Classical spins with pseudo-dipolar and Kitaev terms on the diamond lattice, with J₁, P₁ and K₂

The infinite diamond lattice has sites (0,0,0), (1,1,1), repeated with periods (2,2,0), (2,0,2) and (0,2,2), with metric R² = x² + y² + z². Each site has a classical unit vector S in three dimensions, and each pair of class 1 has the energy J₁ S·S′ + P₁(n·S)(n·S′) and each pair of class 2 has the energy K₂ S_γS′_γ. For the separation (x, y, z) from S to S′, n is the shortest integer vector along it, and γ is the axis on which n vanishes.

class | R² | example | pairs per site
1 | 3 | (0,0,0) to (1,1,1) | 2
2 | 8 | (0,0,0) to (2,2,0) | 6

Bound the ground-state energy per site, E₀, for (J₁, P₁, K₂) = (4, −1, 1), (4, 3, 2), (−5, 1, 3) and (−4, −3, −1).

Decimal bounds are rounded outwards (lower ones down, upper ones up). Gaps come from the printed bounds.

The Luttinger–Tisza method relaxes |S| = 1 on every site to ⟨|S|²⟩ = 1 on average. The energy is then a quadratic form in Fourier modes, so E₀ ≥ min λ(k), where λ is the lowest eigenvalue of Λ = ½ Σ M e^(ik·r), summed over the separations r from one sublattice to another, with M the matrix of a bond S·MS′. Here k·r = ux + vy + wz, and the sublattices are those of (0,0,0) and (1,1,1). The nonzero upper entries are
Λ(1x,1x) = Λ(2x,2x) = 2K₂ cos 2v cos 2w
Λ(1x,2x) = Λ(1y,2y) = Λ(1z,2z) = 2J₁(cos u cos v cos w − i sin u sin v sin w) + 2P₁(cos u cos v cos w − i sin u sin v sin w)
Λ(1x,2y) = Λ(1y,2x) = 2P₁(i cos u cos v sin w − sin u sin v cos w)
Λ(1x,2z) = Λ(1z,2x) = 2P₁(i cos u sin v cos w − sin u cos v sin w)
Λ(1y,1y) = Λ(2y,2y) = 2K₂ cos 2u cos 2w
Λ(1y,2z) = Λ(1z,2y) = −2P₁(cos u sin v sin w − i sin u cos v cos w)
Λ(1z,1z) = Λ(2z,2z) = 2K₂ cos 2u cos 2v

Symmetric points of the zone, with some exact eigenvalues, are:
k₁ = (0°, 0°, 0°): 2K₂ − 2J₁ − 2P₁ (×3), 2J₁ + 2P₁ + 2K₂ (×3)
k₂ = (90°, 0°, 0°): −2P₁ − 2K₂ (×2), 2P₁ − 2K₂ (×2), 2K₂ (×2)
k₃ = (90°, 45°, 0°): 0 (×2), and four more
k₄ = (45°, 45°, 45°): −J₁ − 2P₁ (×2), J₁ − P₁, P₁ − J₁, J₁ + 2P₁ (×2)

For (4, −1, 1), the largest singular value of M is 4 in class 1 and 1 in class 2, so term by term E₀ ≥ −2·4 − 6·1 = −14.
In floating point, λ = −4, −4, −3.2361, −5 at the symmetric points. The least found is −5, at k₄. A grid of N steps along each reciprocal period misses at most B(2π/N)²/8, where B sums bounds on Λ's second derivatives in those phases. With B = 69/8, the grids N = 8, 64, 8192 (refined only where needed, in interval arithmetic) each have the least λ = −5, and so prove E₀ ≥ −5.67, −5.011, −5.0001, in 2 s.
Collinear spins with periods (2,0,2), (0,2,2), (2,2,−4), pointing along [−1,−1,1] at (0,0,0), (5,1,1); [1,1,−1] at (1,1,1), (4,0,0), have energies per site, coupling by coupling, of (−4, −1, 0) and E = −5. So −5.0001 ≤ E₀ ≤ −5. Relative to the size of the upper bound, the gaps were 180% (terms) and 0.0020% (Luttinger–Tisza, all from the grid and rounding).

For (4, 3, 2), the largest singular value of M is 13 in class 1 and 2 in class 2, so term by term E₀ ≥ −2·13 − 6·2 = −38.
Here λ = −10, −10, −8.3246, −10 at the symmetric points. The least found is −54/5, at k = (50.8°, 0°, 0°). With B = 165/8, the grids N = 8, 64, 8192 have the least λ = −10.7703, −10.8000, −54/5, and so prove E₀ ≥ −12.4, −10.825, −10.8001, in 5 s.
Coplanar spins, optimized in the 8-site cell with periods (2,2,0), (2,−2,0), (0,0,8) (directions not listed), have energies (−5.1994, −5.5709, 0) and E ≤ −10.7703. So −10.8001 ≤ E₀ ≤ −10.7703. The gaps were 253% (terms) and 0.28% (Luttinger–Tisza).

For (−5, 1, 3), the largest singular value of M is 5 in class 1 and 3 in class 2, so term by term E₀ ≥ −2·5 − 6·3 = −28.
Here λ = −2, −8, −6.6056, −6 at the symmetric points. The least found is −8.0500, at k = (78.8°, 0°, 0°). With B = 63/4, the grids N = 8, 64, 8192 have the least λ = −8, −8.0500, −8.0500, and so prove E₀ ≥ −9.3, −8.069, −8.0501, in 2 s.
Coplanar spins with periods (2,0,2), (2,0,−2), (0,4,0), pointing along [−1,0,0] at (0,0,0); [0,0,1] at (1,1,1); [1,0,0] at (2,2,0); [0,0,−1] at (3,3,1), have energies (0, −2, −6) and E = −8. So −8.0501 ≤ E₀ ≤ −8. The gaps were 250% (terms) and 0.63% (Luttinger–Tisza).

For (−4, −3, −1), the largest singular value of M is 13 in class 1 and 1 in class 2, so term by term E₀ ≥ −2·13 − 6·1 = −32.
Here λ = −16, −4, −5.0828, −10 at the symmetric points. The least found is −16, at k₁. With B = 141/8, the grids N = 8, 64, 8192 each have the least λ = −16, and so prove E₀ ≥ −17.4, −16.022, −16.0001, in 0.4 s.
Parallel spins along (0,−1,0) have energies (−8, −6, −2) and E = −16. So −16.0001 ≤ E₀ ≤ −16. The gaps were 100% (terms) and 0.00063% (Luttinger–Tisza, all from the grid and rounding).